# Selected configuration interaction with a rigorous bound on everything left out: 6 electrons in 5 orbitals of sulfine

Sulfine (CH₂OS, SMILES C=S=O). Bond lengths in Å: C–S 1.63; S–O 1.46. We keep 6 electrons in 5 localized RHF/def2-SVP orbitals, and freeze the other 26. Filled in the mean field: 1 = σ(S–O), 2 = p(O), 3 = π(C–S). Empty: 4 = π*(C–S–O), 5 = σ*(S–O). The exchange integrals (pq|pq) listed below are rounded up, to keep the repulsion positive.

H = Σ h_pq E_pq + ½ Σ (pq|rs) (E_pq E_rs − δ_qr E_ps), where E_pq = a†_p↑ a_q↑ + a†_p↓ a_q↓. It is defined by these rounded integrals, in millihartree, with h_pq = h_qp and (pq|rs) = (qp|rs) = (rs|pq). Any others are zero.
h11 = −3737, h22 = −2808, h33 = −2051, h44 = −1902, h55 = −2285, h15 = 298, h23 = −217, h24 = −257, h34 = 227
(11|11) = 830, (11|22) = 610, (11|33) = 326, (11|44) = 366, (11|55) = 632, (22|22) = 640, (22|33) = 273, (22|44) = 336, (22|55) = 510, (33|33) = 414, (33|44) = 393, (33|55) = 330, (44|44) = 409, (44|55) = 358, (55|55) = 550
(12|12) = 65, (13|13) = 9, (14|14) = 10, (15|15) = 148, (23|23) = 18, (24|24) = 75, (25|25) = 27, (34|34) = 110, (35|35) = 12, (45|45) = 18
(11|15) = −119, (11|23) = 52, (11|24) = 90, (11|34) = −74, (22|15) = −138, (22|23) = 33, (22|24) = 136, (22|34) = −40, (33|15) = 43, (33|23) = −7, (33|24) = −46, (33|34) = 7, (44|15) = 10, (44|23) = −7, (44|24) = −22, (44|34) = 23, (55|15) = −77, (55|23) = 36, (55|24) = 65, (55|34) = −69
(12|13) = 15, (12|14) = 5, (12|25) = −19, (12|35) = 11, (12|45) = −25, (13|14) = −5, (13|25) = 3, (13|35) = 9, (13|45) = −10, (14|25) = −14, (14|35) = −7, (14|45) = 3, (15|23) = 2, (15|24) = −74, (15|34) = −17, (23|24) = 11, (23|34) = −38, (24|34) = −20, (25|35) = 6, (25|45) = 3, (35|45) = −11

Proved bounds are rounded outwards, and the gaps between them come from the printed numbers. Means, estimates and other approximate numbers below are rounded one at a time, so a list of them can miss its exact total in the last digit, and one that shows as zero may just be small.

Let E be the lowest energy of 6 electrons with total spin 0. Diagonalizing H among a few configurations gives an upper bound, and second-order perturbation theory estimates what the others add. The aim is to turn that estimate into a lower bound, without using any matrix element between two of the others. Write n1 = E_11, T12 = E_12 + E_21 and so on.

## A cheap bound that depends only on the occupations

Let δn = n − (2, 2, 2, 0, 0), and let X_pq be δn_p for p = q and T_pq for p < q. Let W = ½ Σ (pq|rs) X_pq X_rs, summed over p ≤ q and r ≤ s. Then H − W is a one-electron operator, which is h plus the mean field's Hartree potential, less its Hartree energy and the self-interaction ½ Σ (pr|rq) E_pq:
H − W = −11038 − 736 δn1 − 174.5 δn2 − 306.5 δn3 − 23 δn4 + 281.5 δn5 − 28.5 T15 − 74.5 T23 + 61 T24 + 0.5 T34
Completing the square on each T in W leaves a screened repulsion between the δn alone. Rounded, with its diagonal lowered until an exact Cholesky factorization shows that W − W′ is a sum of squares, it is
W′ = 275.5 δn1² + 181 δn2² + 191.5 δn3² + 198.5 δn4² + 216 δn5² + 384 δn1 δn2 + 385 δn1 δn3 + 386 δn1 δn4 + 460 δn1 δn5 + 361 δn2 δn3 + 371 δn2 δn4 + 364 δn2 δn5 + 381 δn3 δn4 + 369 δn3 δn5 + 379 δn4 δn5
Squaring a_p ± a_q and its adjoint shows that ±T_pq is at most n_p + n_q, at most 4 − n_p − n_q, and so at most 2. Bound each T in H − W by the first of these if the mean field puts fewer than two electrons in p and q, by the second if it puts more, and otherwise by 2. Then H ≥ M, where
M = −11218 − 736 δn1 − 100 δn2 − 232 δn3 − 23 δn4 + 281.5 δn5 + W′

From here on, write the occupations in a row, and measure energies from that of the mean-field determinant 22200, which is −10656. M is −562 there, so it is a poor bound by itself. But it is positive for most occupations, and only nine of the 45 ways to occupy the orbitals with this spin have M ≤ 0:
22200: −562, 22110: −344, 22101: −10, 22020: −108, 21210: −476.5, 21201: −147.5, 21120: −252.5, 20220: −374, 20211: −56

## Completing the square on the coupling

Let P project on some chosen occupations, with all their spin couplings, and Q on the rest. Take an energy L below the M of all the rest, and let D = Q (M − L) Q and C = Q H P. Then
H − L = (D + C)† D⁻¹ (D + C) + Q (H − M) Q + [P (H − L) P − C† D⁻¹ C].
The first two terms are nonnegative, so E ≥ L whenever the small matrix in brackets is. That matrix is second-order perturbation theory, with M in its denominators in place of the true energies. In each round below, the matrix in brackets was checked to be positive in exact arithmetic, and the upper bound, which is the lowest eigenvalue of PHP rounded up, was checked too. We stop if the two bounds differ by less than 1 millihartree plus 12% of the upper bound's size. Start with P as the occupations just listed.

## Round 1

P has nine states. The upper bound is −32.3, and the highest L that works is −79.7. The lowest eigenvector x of the matrix in brackets has its main weights of about 0.92 on 22200, 0.03 on 22020, 0.02 on 21210 and 0.02 on 21120.
For the main occupations outside P, the table shows the length v of the part of Hx that has them, the mean energy H̄ of that part, and how much it lowers the energy of x in perturbation theory and in the bound. The table has up to ten of them, those for which its last column is largest.

| occupations | v | H̄ | M | v²/(H̄ − L) | v²/(M − L) |
| --- | --- | --- | --- | --- | --- |
| 21102 | 12.1 | 1095 | 464.5 | 0.1 | 0.3 |
| 20202 | 23.5 | 1118 | 333 | 0.5 | 1.3 |
| 12201 | 15.7 | 1245 | 487 | 0.2 | 0.4 |
| 12111 | 35.5 | 1591 | 714 | 0.8 | 1.6 |
| 11211 | 148.6 | 1709 | 585.5 | 12.3 | 33.2 |
| 11121 | 21.9 | 1869 | 818.5 | 0.2 | 0.5 |
| 10221 | 20.1 | 2394 | 701 | 0.2 | 0.5 |
| 02202 | 142.1 | 2310 | 1599 | 8.4 | 12.0 |
| 02022 | 25.6 | 2841 | 2089 | 0.2 | 0.3 |
| 01212 | 20.7 | 2840 | 1710.5 | 0.1 | 0.2 |

Summed over everything outside P, with unrounded values, the energy of x is lowered by about 23.5 in perturbation theory and by 51.2 in the bound.
In the table, the difference is largest for 11211, so move that into P.

## Round 2

P has eleven states. The upper bound is −42.6, and the highest L that works is −62.5. The lowest eigenvector x of the matrix in brackets has its main weights of about 0.92 on 22200, 0.03 on 22020 and 0.02 on 21120.

| occupations | v | H̄ | M | v²/(H̄ − L) | v²/(M − L) |
| --- | --- | --- | --- | --- | --- |
| 21102 | 12.4 | 1095 | 464.5 | 0.1 | 0.3 |
| 20202 | 27.0 | 1118 | 333 | 0.6 | 1.8 |
| 12111 | 27.5 | 1596 | 714 | 0.5 | 1.0 |
| 12021 | 21.5 | 1805 | 959 | 0.2 | 0.5 |
| 11121 | 28.0 | 1869 | 818.5 | 0.4 | 0.9 |
| 10221 | 59.0 | 2394 | 701 | 1.4 | 4.6 |
| 02202 | 132.8 | 2310 | 1599 | 7.4 | 10.6 |
| 02022 | 27.3 | 2841 | 2089 | 0.3 | 0.3 |
| 01122 | 19.0 | 2983 | 1952.5 | 0.1 | 0.2 |
| 00222 | 29.4 | 3597 | 1839 | 0.2 | 0.5 |

Summed over everything outside P, with unrounded values, the energy of x is lowered by about 11.5 in perturbation theory and by 20.9 in the bound.
In the table, the difference is largest for 20202, 10221 and 02202, so move those into P.

## Round 3

P has 14 states. The upper bound is −51.7, and the highest L that works is −55.5. The lowest eigenvector x of the matrix in brackets has its main weights of about 0.92 on 22200, 0.03 on 22020 and 0.02 on 21120.

Summed over everything outside P, with unrounded values, the energy of x is lowered by about 2.1 in perturbation theory and by 4.0 in the bound.
The two bounds are now close, so stop here.

## Result

So −10711.5 ≤ E ≤ −10707.7 is proved for this Hamiltonian. The window is 3.8 millihartree wide, against the 51.7 by which the upper bound lies below the mean-field determinant. Diagonalizing in floating point gives E ≈ −10709.6, which isn't part of the proof.

# The same method for one O–O σ bond and four lone pairs of methyl hydroperoxide

Methyl hydroperoxide (CH₄O₂, SMILES COO, with its heavy atoms numbered from the left). Bond lengths in Å: O2–O3 1.43. We keep 10 electrons in 6 delocalized RHF/cc-pVDZ orbitals, named by their main parts, and freeze the other 16. Filled in the mean field: 1 = sp(O2) + sp(O3) + σ(O2–O3), 2 = sp(O2) − sp(O3), 3 = p(O2) + p(O3), 4 = sp(O2) + sp(O3) − σ(O2–O3), 5 = p(O2) − p(O3). Empty: 6 = σ*(O2–O3). The exchange integrals (pq|pq) listed below are rounded up, to keep the repulsion positive.

H = Σ h_pq E_pq + ½ Σ (pq|rs) (E_pq E_rs − δ_qr E_ps), where E_pq = a†_p↑ a_q↑ + a†_p↓ a_q↓. It is defined by these rounded integrals, in millihartree, with h_pq = h_qp and (pq|rs) = (qp|rs) = (rs|pq). Any others are zero.
h11 = −6053, h22 = −5458, h33 = −5147, h44 = −5176, h55 = −5004, h66 = −5257, h12 = 2, h14 = 286, h16 = −20, h24 = −6, h26 = −367, h35 = 4, h46 = 11
(11|11) = 706, (11|22) = 591, (11|33) = 572, (11|44) = 564, (11|55) = 561, (11|66) = 674, (22|22) = 601, (22|33) = 524, (22|44) = 562, (22|55) = 533, (22|66) = 581, (33|33) = 557, (33|44) = 515, (33|55) = 558, (33|66) = 577, (44|44) = 575, (44|55) = 525, (44|66) = 595, (55|55) = 568, (55|66) = 578, (66|66) = 714
(12|12) = 176, (13|13) = 67, (14|14) = 68, (15|15) = 43, (16|16) = 125, (23|23) = 51, (24|24) = 171, (25|25) = 64, (26|26) = 61, (34|34) = 24, (35|35) = 228, (36|36) = 26, (45|45) = 28, (46|46) = 152, (56|56) = 29
(11|12) = 2, (11|14) = −68, (11|16) = 6, (11|24) = 4, (11|26) = 96, (11|35) = 2, (11|46) = −3, (22|12) = −4, (22|14) = 20, (22|16) = −1, (22|24) = −3, (22|26) = 29, (22|35) = −4, (22|46) = 2, (33|12) = 3, (33|14) = −30, (33|16) = 4, (33|24) = 3, (33|26) = 43, (33|35) = 4, (33|46) = −4, (44|14) = −4, (44|16) = 1, (44|26) = 2, (44|46) = −1, (55|12) = −2, (55|14) = −17, (55|16) = 1, (55|24) = −1, (55|26) = 33, (55|35) = −2, (66|12) = 4, (66|14) = −67, (66|16) = 8, (66|24) = 5, (66|26) = 63, (66|35) = 6, (66|46) = −7
(12|14) = 4, (12|16) = 106, (12|24) = 135, (12|26) = −2, (12|35) = 153, (12|46) = −108, (13|15) = 1, (13|23) = 1, (13|25) = 57, (13|34) = 7, (13|36) = 1, (13|45) = 1, (13|56) = 30, (14|24) = 2, (14|26) = −37, (14|35) = 3, (14|46) = −2, (15|23) = 43, (15|25) = −1, (15|34) = 1, (15|36) = 23, (15|45) = 16, (16|24) = 42, (16|26) = 1, (16|35) = 109, (16|46) = −85, (23|25) = −1, (23|34) = 1, (23|36) = 14, (23|45) = 28, (24|35) = 145, (24|46) = −125, (25|34) = 24, (25|56) = 15, (26|35) = −2, (26|46) = 1, (34|56) = −12, (35|46) = −149, (36|45) = −8, (36|56) = 1

Let E be the lowest energy of 10 electrons with total spin 0.

## A cheap bound that depends only on the occupations

Let δn = n − (2, 2, 2, 2, 2, 0), and let X_pq be δn_p for p = q and T_pq for p < q. Let W = ½ Σ (pq|rs) X_pq X_rs, summed over p ≤ q and r ≤ s. Then H − W is a one-electron operator, which is h plus the mean field's Hartree potential, less its Hartree energy and the self-interaction ½ Σ (pr|rq) E_pq:
H − W = −30882 − 657.5 δn1 − 398 δn2 − 171.5 δn3 − 203 δn4 + 6 δn5 + 199.5 δn6 − 0.5 T12 + 87.5 T14 − 3.5 T16 − 1.5 T24 − 12 T26 + 2.5 T35 + 3 T46
Completing the square on each T in W leaves a screened repulsion between the δn alone. Rounded, with its diagonal lowered until an exact Cholesky factorization shows that W − W′ is a sum of squares, it is
W′ = 275.5 δn1² + 277 δn2² + 262 δn3² + 286.5 δn4² + 274 δn5² + 314 δn6² + 554 δn1 δn2 + 503 δn1 δn3 + 560 δn1 δn4 + 510 δn1 δn5 + 568 δn1 δn6 + 507 δn2 δn3 + 563 δn2 δn4 + 515 δn2 δn5 + 575 δn2 δn6 + 513 δn3 δn4 + 535 δn3 δn5 + 530 δn3 δn6 + 524 δn4 δn5 + 591 δn4 δn6 + 546 δn5 δn6
Squaring a_p ± a_q and its adjoint shows that ±T_pq is at most n_p + n_q, at most 4 − n_p − n_q, and so at most 2. Bound each T in H − W by the first of these if the mean field puts fewer than two electrons in p and q, by the second if it puts more, and otherwise by 2. Then H ≥ M, where
M = −30919 − 569.5 δn1 − 396 δn2 − 169 δn3 − 114 δn4 + 8.5 δn5 + 199.5 δn6 + W′

From here on, write the occupations in a row, and measure energies from that of the mean-field determinant 222220, which is −30489. M is −430 there, so it is a poor bound by itself. But it is positive for most occupations, and only four of the 21 ways to occupy the orbitals with this spin have M ≤ 0:
222220: −430, 222211: −197, 222121: −107, 221221: −15.5

## Completing the square on the coupling

In each round below, the matrix in brackets was checked to be positive in exact arithmetic, and the upper bound, which is the lowest eigenvalue of PHP rounded up, was checked too. Start with P as the occupations just listed.

## Round 1

P has four states. The upper bound is 0.0, and the highest L that works is −106.3. The lowest eigenvector x of the matrix in brackets has its main weights of about 1.00 on 222220.

| occupations | v | H̄ | M | v²/(H̄ − L) | v²/(M − L) |
| --- | --- | --- | --- | --- | --- |
| 222202 | 29.0 | 638 | 120 | 1.1 | 3.7 |
| 222022 | 152.1 | 1053 | 235 | 20.0 | 67.8 |
| 221212 | 1.3 | 1032 | 304.5 | 0.0 | 0.0 |
| 220222 | 26.0 | 979 | 491 | 0.6 | 1.1 |
| 212122 | 0.2 | 1487 | 529.5 | 0.0 | 0.0 |
| 202222 | 61.0 | 1631 | 825 | 2.1 | 4.0 |
| 122221 | 0.7 | 1061 | 360.5 | 0.0 | 0.0 |
| 122122 | 120.3 | 1490 | 712.5 | 9.1 | 17.7 |
| 112222 | 1.4 | 1901 | 1011 | 0.0 | 0.0 |
| 022222 | 125.0 | 1944 | 1194 | 7.6 | 12.0 |

Summed over everything outside P, with unrounded values, the energy of x is lowered by about 40.5 in perturbation theory and by 106.3 in the bound.
In the table, the difference is largest for 222022, so move that into P.

## Round 2

P has five states. The upper bound is −21.5, and the highest L that works is −61.3. The lowest eigenvector x of the matrix in brackets has its main weights of about 0.98 on 222220 and 0.02 on 222022.

| occupations | v | H̄ | M | v²/(H̄ − L) | v²/(M − L) |
| --- | --- | --- | --- | --- | --- |
| 222202 | 24.6 | 638 | 120 | 0.9 | 3.3 |
| 221212 | 1.4 | 1032 | 304.5 | 0.0 | 0.0 |
| 220222 | 22.3 | 979 | 491 | 0.5 | 0.9 |
| 212221 | 25.6 | 800 | 181.5 | 0.8 | 2.7 |
| 212122 | 2.5 | 1487 | 529.5 | 0.0 | 0.0 |
| 202222 | 35.6 | 1631 | 825 | 0.7 | 1.4 |
| 122221 | 1.6 | 1061 | 360.5 | 0.0 | 0.0 |
| 122122 | 127.8 | 1490 | 712.5 | 10.5 | 21.1 |
| 112222 | 1.0 | 1901 | 1011 | 0.0 | 0.0 |
| 022222 | 113.8 | 1944 | 1194 | 6.5 | 10.3 |

Summed over everything outside P, with unrounded values, the energy of x is lowered by about 19.8 in perturbation theory and by 39.8 in the bound.
In the table, the difference is largest for 222202, 122122 and 022222, so move those into P.

## Round 3

P has eight states. The upper bound is −39.3, and the highest L that works is −42.2. The lowest eigenvector x of the matrix in brackets has its main weights of about 0.97 on 222220 and 0.02 on 222022.

Summed over everything outside P, with unrounded values, the energy of x is lowered by about 1.5 in perturbation theory and by 3.2 in the bound.
The two bounds are now close, so stop here.

## Result

So −30531.2 ≤ E ≤ −30528.3 is proved for this Hamiltonian. The window is 2.9 millihartree wide, against the 39.3 by which the upper bound lies below the mean-field determinant. Diagonalizing in floating point gives E ≈ −30529.6, which isn't part of the proof.